Lower bounds from smaller clusters, for charges (+3, −2, +3, −2) of masses (2, 2, 1, 1) in a plane

Four point charges move in a continuous plane, with H = Σ pᵢ²/2mᵢ + Σᵢ<ⱼ qᵢqⱼ/rᵢⱼ and ħ = 1. Particles 1 to 4 have charges +3, −2, +3, −2 and masses 2, 2, 1, 1. E is the bottom of the spectrum, at zero total momentum. Labels such as 12 name groups of particles. Bound E by splitting H.

Bounds are rounded outwards (lower ones down, upper ones up). Gaps, and percentages of them, come from the printed numbers.

If H is split into pieces, E is at least the sum of their ground energies. An attraction −g/r with kinetic energy νk²/2, where the momentum k is conjugate to the separation, has the ground energy −2g²/ν. An isolated pair has ν = 1/mᵢ + 1/mⱼ:
attracting pairs | g | ν | energy alone
12 | 6 | 1 | −72
14 | 6 | 1.5 | −48
23 | 6 | 1.5 | −48
34 | 6 | 2 | −36

Drop the repulsions (13, 24) and divide each particle's kinetic energy equally among its attractions. Rounded down, the pairs get ν₁₂ = 0.5; ν₁₄ = ν₂₃ = 0.75; ν₃₄ = 1, so E ≥ −2[36/0.5 + 2 × 36/0.75 + 36/1] = −408.00. Better, particle 1 gives 0.75 to 12 and 0.25 to 14; 2 gives 0.75 to 12 and 0.25 to 23; 3 gives 0.62 to 23 and 0.38 to 34; 4 gives 0.62 to 14 and 0.38 to 34. Then ν₁₂ = 0.75; ν₁₄ = ν₂₃ = 0.745; ν₃₄ = 0.76, and E ≥ −2[36/0.75 + 2 × 36/0.745 + 36/0.76] ≥ −384.03.

At zero total momentum p₁ can be eliminated, and any combination Σcₙpₙ with cⱼ − cᵢ = 1 (and c₁ = 0) is conjugate to the separation of i and j. A semidefinite program picks
k₁₂ = p₂ + 0.61p₃ + 0.39p₄, ν₁₂ = 0.852
k₁₄ = 0.25p₂ + 0.42p₃ + p₄, ν₁₄ = 1.08
k₂₃ = −0.25p₂ + 0.75p₃ + 0.18p₄, ν₂₃ = 1.08
k₃₄ = −0.1p₂ − 0.55p₃ + 0.45p₄, ν₃₄ = 1.227
To three decimals, Σνk² is 0.999p₂² + 1.486p₃² + 1.493p₄² + 0.996p₂·p₃ + 0.997p₂·p₄ + 0.997p₃·p₄, and twice the kinetic energy is p₂² + 1.5p₃² + 1.5p₄² + p₂·p₃ + p₂·p₄ + p₃·p₄. Unrounded, the latter minus the former is positive semidefinite. So E ≥ −2[36/0.852 + 2 × 36/1.08 + 36/1.227] ≥ −276.53.

A triple can also keep part of a repulsion. Each takes a positive part of the kinetic form, which fixes its three ν (rounded here, with their shares of the isolated values; the rest of each is spent in triples that lack that pair). Its energy is at least inf (hφ)/φ for its Hamiltonian h and any φ > 0 (Barta). Here log φ is a polynomial of 255 terms in compactified distances, and Bernstein expansions verify the infimum. With optimized shares:
124: potential −2.22/r₁₂ − 3.36/r₁₄ + 3.2/r₂₄, with ν₁₂ = 0.3792 (38%), ν₁₄ = 0.7437 (50%), ν₂₄ = 0.1829 (12%). Its pair 14 alone would have −30.36, and the triple is above −31.219.
123: potential −3.78/r₁₂ − 5.28/r₂₃ + 5.4/r₁₃, with ν₁₂ = 0.6039 (60%), ν₂₃ = 1.0917 (73%), ν₁₃ = 0.4663 (31%). Its pair 23 alone would have −51.07, and the triple is above −52.030.
234: potential −0.72/r₂₃ − 1.14/r₃₄ + 0.8/r₂₄, with ν₂₃ = 0.2088 (14%), ν₃₄ = 0.3520 (18%), ν₂₄ = 0.0436 (2.9%). Its pair 34 alone would have −7.384, and the triple is above −9.133, by a smaller φ of 71 terms.
134: potential −2.64/r₁₄ − 4.86/r₃₄ + 3.6/r₁₃, with ν₁₄ = 0.6623 (44%), ν₃₄ = 1.4002 (70%), ν₁₃ = 0.2583 (17%). Its pair 34 alone would have −33.74, and the triple is above −34.396.
So E ≥ −31.219 − 52.030 − 9.133 − 34.396 ≥ −126.78.

From above, 200 correlated Gaussians give E ≤ −108.72, in ball arithmetic. Relative to that energy:
pieces | E ≥ | gap | seconds
pairs, equal shares | −408.00 | 275% | –
pairs, tuned shares | −384.03 | 253% | –
pairs, mixed momenta | −276.53 | 154% | 0.04
triples | −126.78 | 17% | 230
Thus −126.78 ≤ E ≤ −108.72, from the row for triples. Triples close 89% of the gap that pairs leave.

The rest is uncertified. The triples' own trial energies add up to −123.90, so up to about 16% of their gap comes from bounding them, and the rest from the splitting. With the repulsions dropped, the best triples would give about −265. In the Gaussian state the repulsion is 45.5 (13) and 26.0 (24), or 43% of the pairs' gap of 167.81. Each triple's mean in that state exceeds its bound. The last column is the loss, relative to |E|, of the best splitting without that triple and its copies.
triple | mean | excess, over all copies | loss without it
124 | −26.003 | 5.216 | 13%
123 | −46.759 | 5.271 | 30%
234 | −5.845 | 3.288 | 1.1%
134 | −30.116 | 4.280 | 20%

The relaxations' optimal ⟨1/r⟩, beside the Gaussian state's:
pairs | coupling | pairs' optimum | triples' optimum | Gaussians
12 | −6 | 28.2 | 18 | 20.9
13 | +9 | dropped | 5.3 | 5.05
14 | −6 | 22.2 | 12 | 8.96
23 | −6 | 22.2 | 12 | 7.61
24 | +4 | dropped | 5.9 | 6.49
34 | −6 | 19.6 | 11 | 10.6